Classical Heisenberg spins on the checkerboard lattice, with J₁, J₂, J₂′, J₅ and J₅′

The infinite checkerboard lattice consists of the integer points (x, y) with x + y odd, with metric R² = x² + y². Only symmetries that also keep the grid of points with x and y both even count. Each site has a classical unit vector S in three dimensions, and H = Σ J Sᵢ·Sⱼ, counting each pair once, with couplings labelled by symmetry class.

class | R² | example | pairs per site
1 | 2 | (1,0) to (0,1) | 2
2 | 4 | (−1,0) to (1,0) | 1
2′ | 4 | (0,1) to (2,1) | 1
5 | 16 | (−3,0) to (1,0) | 1
5′ | 16 | (0,1) to (4,1) | 1

Bound the ground-state energy per site, E₀, for (J₁, J₂, J₂′, J₅, J₅′) = (5, 2, 4, −3, 1), (−4, 3, 3, −1, 4), (3, 3, −2, −2, 3) and (−4, 4, −1, 3, −3).

Decimal bounds are rounded outwards (lower ones down, upper ones up). Gaps come from the printed bounds.

The Luttinger–Tisza method relaxes |S| = 1 on every site to ⟨|S|²⟩ = 1 on average. The energy is then a quadratic form in Fourier modes, so E₀ ≥ min λ(k), where λ is the lowest eigenvalue of Λ = ½ Σ J e^(ik·r), summed over the separations r from one sublattice to another. Here k·r = ux + vy, and the sublattices are those of (0,1) and (1,0). The nonzero upper entries are
Λ₁₁ = J₂ cos 2v + J₂′ cos 2u + J₅ cos 4v + J₅′ cos 4u
Λ₁₂ = 2J₁ cos u cos v
Λ₂₂ = J₂ cos 2u + J₂′ cos 2v + J₅ cos 4u + J₅′ cos 4v

Symmetric points of the zone, with some exact eigenvalues, are:
k₁ = (0°, 0°): J₂ + J₂′ + J₅ + J₅′ − 2J₁, 2J₁ + J₂ + J₂′ + J₅ + J₅′
k₂ = (90°, 0°): J₂ − J₂′ + J₅ + J₅′, J₂′ + J₅ + J₅′ − J₂
k₃ = (90°, 90°): J₅ + J₅′ − J₂ − J₂′ (×2)

For (5, 2, 4, −3, 1), in terms of each class's mean C = ⟨Sᵢ·Sⱼ⟩, the energy per site is E = 10C₁ + 2C₂ + 4C₂′ − 3C₅ + C₅′ ≥ −20. A squared sum of the spins a, b, c, … of a cluster is never negative, and averaging it over the cluster's symmetry images constrains these means. Brackets give the classes of its pairs. Elaborate squares can do better than simple ones, but are listed only where they match the best bound from λ.
On the square a (0,−1), b (−1,0), c (1,0), d (0,1) [ab, ac, bd, cd in class 1; ad, bc in 2], ⟨|a + b + c + d|²⟩ = 4 + 8C₁ + 4C₂, so L₁ = 1 + 2C₁ + C₂ ≥ 0.
On the 7-site cluster a (1,−2), b (0,−1), c (−1,0), d (1,0), e (3,0), f (0,1), g (1,2) [ab, bc, bd, cf, df, fg in 1; bf, cd, de in 2; ad, dg in 2′; ac, ae, cg, eg in a further class 3, with R² = 8; af, be, bg, ef in a further class 4, with R² = 10; ce in 5; ag in 5′], ⟨|a + b + c + 2d − e + f + g|²⟩ = 10 + 16C₁ + 2C₂ + 8C₂′ − 2C₅ + 2C₅′, so L₂ = 5 + 8C₁ + C₂ + 4C₂′ − C₅ + C₅′ ≥ 0. So E + 8 = L₁ + L₂ + 2(1 − C₅) ≥ 0.
In floating point, λ = −6, −4, −8 at the symmetric points. The least found is −8, at k₃.
Collinear spins at azimuth k·r + φ on the site at r (one φ for each sublattice), with k = (90°, 90°), φ = (0°, 0°), all at polar angle 90° (as whenever none is given), have C = (0, −1, −1, 1, 1) and E = −8. So E₀ = −8. Relative to the size of the upper bound, the gaps were 150% (bonds) and 0 (squares). The lower bound used only ⟨|S|²⟩ = 1, so it holds for every mode. The uniform mode has eigenvalue 14, so at magnetization M, E ≥ −8 + 22M², and a field h ≥ 44, which adds −hM, saturates the spins.

For (−4, 3, 3, −1, 4), E = −8C₁ + 3C₂ + 3C₂′ − C₅ + 4C₅′ ≥ −19.
On the sites of L₁, ⟨|b + c − a − d|²⟩ = 4 − 8C₁ + 4C₂, so L₃ = 1 − 2C₁ + C₂ ≥ 0.
On (−2,1), (0,1), (2,1) [ab, bc in 2′; ac in 5′], L₄ = ⟨|a + b + c|²⟩ = 3 + 4C₂′ + 2C₅′ ≥ 0.
On a (0,−1), b (−1,0), c (1,0), d (−2,1), e (2,1), f (0,3) [ab, ac, bd, ce in 1; bc in 2; ad, ae, df, ef in 3; be, bf, cd, cf in 4; af in 5; de in 5′], ⟨|a − b − c + d + e − f|²⟩ = 6 − 8C₁ + 2C₂ − 2C₅ + 2C₅′, so L₅ = 3 − 4C₁ + C₂ − C₅ + C₅′ ≥ 0. So E + 35/4 = 2L₃ + (3/4)L₄ + L₅ + (3/2)(1 + C₅′) ≥ 0.
Here λ = 1, 3, −3 at the symmetric points. The least found is −8.2813, at k = (90°, 50.4°). A grid of N steps along each reciprocal period misses at most B(2π/N)²/8, where B sums bounds on Λ's second derivatives in those phases. With B = 42, the grids N = 8, 64, 8192 (refined only where needed, in interval arithmetic) have the least λ = −8, −8.2808, −8.2812, and so prove E₀ ≥ −11.3, −8.332, −8.2813. The eigenvector there would need |S|² = (0, 2) on the sublattices.
Coplanar spins with k = (49.8°, 49.8°), φ = (0°, 0°) have C = (0.416616, −0.166769, −0.166769, −0.944376, −0.944376) and E ≤ −7.1666. Coplanar spins, optimized in the 32-site cell with periods (8,0), (0,8) (directions not listed), have C = (0, −1, 0, 1, −1) and E = −8. So −8.2813 ≤ E₀ ≤ −8. The gaps were 138% (bonds), 9.4% (squares) and 3.5% (Luttinger–Tisza).

For (3, 3, −2, −2, 3), E = 6C₁ + 3C₂ − 2C₂′ − 2C₅ + 3C₅′ ≥ −16.
On the sites of L₄, L₆ = ⟨|3a − b + 3c|²⟩ = 19 − 12C₂′ + 18C₅′ ≥ 0. So E + 49/6 = 3L₁ + (1/6)L₆ + 2(1 − C₅) ≥ 0.
Here λ = −4, −4, 0 at the symmetric points. The least found is −49/6, at k = (90°, 40.2°). The eigenvector there would need |S|² = (0, 2) on the sublattices.
Coplanar spins with k = (30°, 30°), φ = (0°, 180°) have C = (−3/4, 1/2, 1/2, −1/2, −1/2) and E = −9/2. Noncoplanar spins with k = (90°, 40.2°), φ = (0°, 0°) and polar angles (0°, 126.2°) have C = (−0.59061, 0.34882, 0.72871, 1, 0.36693) and E ≤ −4.8538. Coplanar spins, optimized in the 32-site cell with periods (8,0), (0,8) (directions not listed), have C = (0, −1, 0, 1, −1) and E = −8. So −49/6 ≤ E₀ ≤ −8. The gaps were 100% (bonds) and 2.1% (squares).

For (−4, 4, −1, 3, −3), E = −8C₁ + 4C₂ − C₂′ + 3C₅ − 3C₅′ ≥ −19.
On a (1,−2), b (−1,0), c (3,0), d (0,1), e (1,2) [bd, de in 1; ab, ac, be, ce in 3; ad, cd in 4; bc in 5; ae in 5′], L₇ = ⟨|b + c + e − a − d|²⟩ = 5 − 4C₁ + 2C₅ − 2C₅′ ≥ 0.
On a (1,−2), b (−1,0), c (1,0), d (3,0), e (0,1), f (1,2) [be, ce, ef in 1; bc, cd in 2; ac, cf in 2′; ab, ad, bf, df in 3; ae, de in 4; bd in 5; af in 5′], ⟨|b + c + d + f − a − e|²⟩ = 6 − 6C₁ + 4C₂ + 2C₅ − 2C₅′, so L₈ = 3 − 3C₁ + 2C₂ + C₅ − C₅′ ≥ 0. So E + 19/2 = (1/2)L₇ + 2L₈ + (1 − C₂′) ≥ 0.
Here λ = −5, −5, −3 at the symmetric points. The least found is −8.9162, at k = (50.8°, 0°). With B = 36, the grids N = 8, 64, 8192 have the least λ = −8.7103, −8.9161, −8.9162, and so prove E₀ ≥ −11.5, −8.960, −8.9163. The eigenvector there would need |S|² = (0.13, 1.87) on the sublattices.
Collinear spins with k = (0°, 0°), φ = (0°, 0°) have C = (1, 1, 1, 1, 1) and E = −5. Noncoplanar spins with k = (48.4°, 0°), φ = (0°, 0°) and polar angles (159.1°, 126°) have C = (0.74073, 0.63400, 0.92883, 0.35467, 0.87452) and E ≤ −5.8782. Noncoplanar spins, optimized in the 32-site cell with periods (8,0), (0,8) (directions not listed), have C = (0.3899577, 0.0830011, 0.9151549, −0.8339979, 0.8339979) and E ≤ −8.7067. So −8.9163 ≤ E₀ ≤ −8.7067. The gaps were 118% (bonds), 9.1% (squares) and 2.4% (Luttinger–Tisza).